Temple's bound with a proved gap for a 12-site piece of the triangular lattice in the Hubbard model

The sites, with one orbital each, lie on a triangular grid:

 1   2   3       4   5
   6   7   8       9  10
            11  12

The 17 nearest-neighbour bonds are 1–2–3, 4–5, 6–7–8, 9–10, 11–12, 1–6, 2–6, 2–7, 3–7, 3–8, 4–9, 5–9, 5–10, 8–11 and 9–12. The Hamiltonian is H = −t Σ hᵢⱼ + U Σ nᵢ↑nᵢ↓, where hᵢⱼ = Σσ (c†ᵢσ cⱼσ + h.c.) hops along a bond. Here t = 1 and U = 2, so energies are in units of t.

With four electrons and total spin 0, this finite lattice model has 1,716 multiplets, with energies E₀ ≤ E₁ ≤ …. We bound E₀ from both sides, using only products of the Hamiltonian with vectors.

Bounds are rounded outwards: lower ones (including Temple's ρ) down, and upper ones (the mean energies) up. Differences and percentages come from the printed numbers.

Temple's inequality says that a state with mean energy m and variance σ² gives E₀ ≥ m − σ²/(ρ − m), provided that m < ρ ≤ E₁. It follows from ⟨(H − E₀)(H − ρ)⟩ ≥ 0. A Ritz value for E₁ is an upper bound, so it can't serve as ρ. But the repulsion is positive, so no level Eⱼ falls as U grows, and at U = 0 all are known. The one-electron levels are −3.2142, −2.7074, −1.5955, −0.9003, 0, 0.1747, 0.4638, 1, 1.3668, 1.5940, 1.7709 and 2.0473. Listing their occupations from the lowest up, the free singlets begin:

level | occupations | energy
E₀ | 22 | −11.8432
E₁ | 211 | −10.7313
E₂ | 121 | −10.2245
E₃ | 2101 | −10.0361
E₄ | 202 | −9.6194
E₅ | 1201 | −9.5293

So ρ = −10.732 is valid at U = 2. The trial states are Lanczos vectors grown from the free ground singlet, which has Σ⟨nᵢ↑nᵢ↓⟩ = 0.0058 + 0.0582 + 0.0273 + 2×0.0264 + 0.0686 + 0.0243 + 0.0626 + 0.0101 + 0.1130 + 0.0005 + 0.0042 = 0.4274, and so m ≈ −11.8432 + 2×0.4274. The tridiagonal matrix begins with −10.99, −2.36, −2.25, 2.78, −2.64 on its diagonal and 1.16, 2.31, 5.78, 4.68 beside it. Lehmann's bound is Temple's for the vector of the same Krylov space that makes it highest. Widths are shares of the 0.171 that m gains in all.

Lanczos steps | m ≥ E₀ | σ² | ρ − m | Temple | width | Lehmann | width
0 | −10.988 | 1.34 | 0.256 | −16.3 | 3106% | −16.3 | 3106%
1 | −11.140 | 0.0914 | 0.408 | −11.37 | 135% | −11.36 | 129%
2 | −11.151 | 0.0441 | 0.419 | −11.26 | 64% | −11.220 | 40%
3 | −11.1559 | 0.00982 | 0.4239 | −11.180 | 14% | −11.173 | 10%
4 | −11.1575 | 0.00539 | 0.4255 | −11.171 | 7.9% | −11.1645 | 4.1%
6 | −11.15883 | 0.00161 | 0.42683 | −11.1627 | 2.3% | −11.1605 | 0.98%
8 | −11.159167 | 0.000290 | 0.427167 | −11.15985 | 0.40% | −11.15952 | 0.21%
10 | −11.159227 | 0.000060 | 0.427227 | −11.15937 | 0.084% | −11.159299 | 0.042%
12 | −11.159240 | 0.0000094 | 0.427240 | −11.159263 | 0.013% | −11.159254 | 0.0082%

Taking E₀ ≈ −11.159240, after one step the upper bound is off by 0.019 and Temple's by 0.21. The inequality allows the admixed states to sit at ρ, 0.427 above E₀, while their typical excitation energy σ²/(m − E₀) is 0.0914/0.019 ≈ 4.8. The numerical E₁ ≈ −10.240 in place of ρ would narrow Temple's last bracket by a factor of 2.15. Temple's last bound is −11.159263, and Lehmann's best gives −11.159254 ≤ E₀ ≤ −11.159240. This singlet is nondegenerate, with the next at least 0.427240 higher.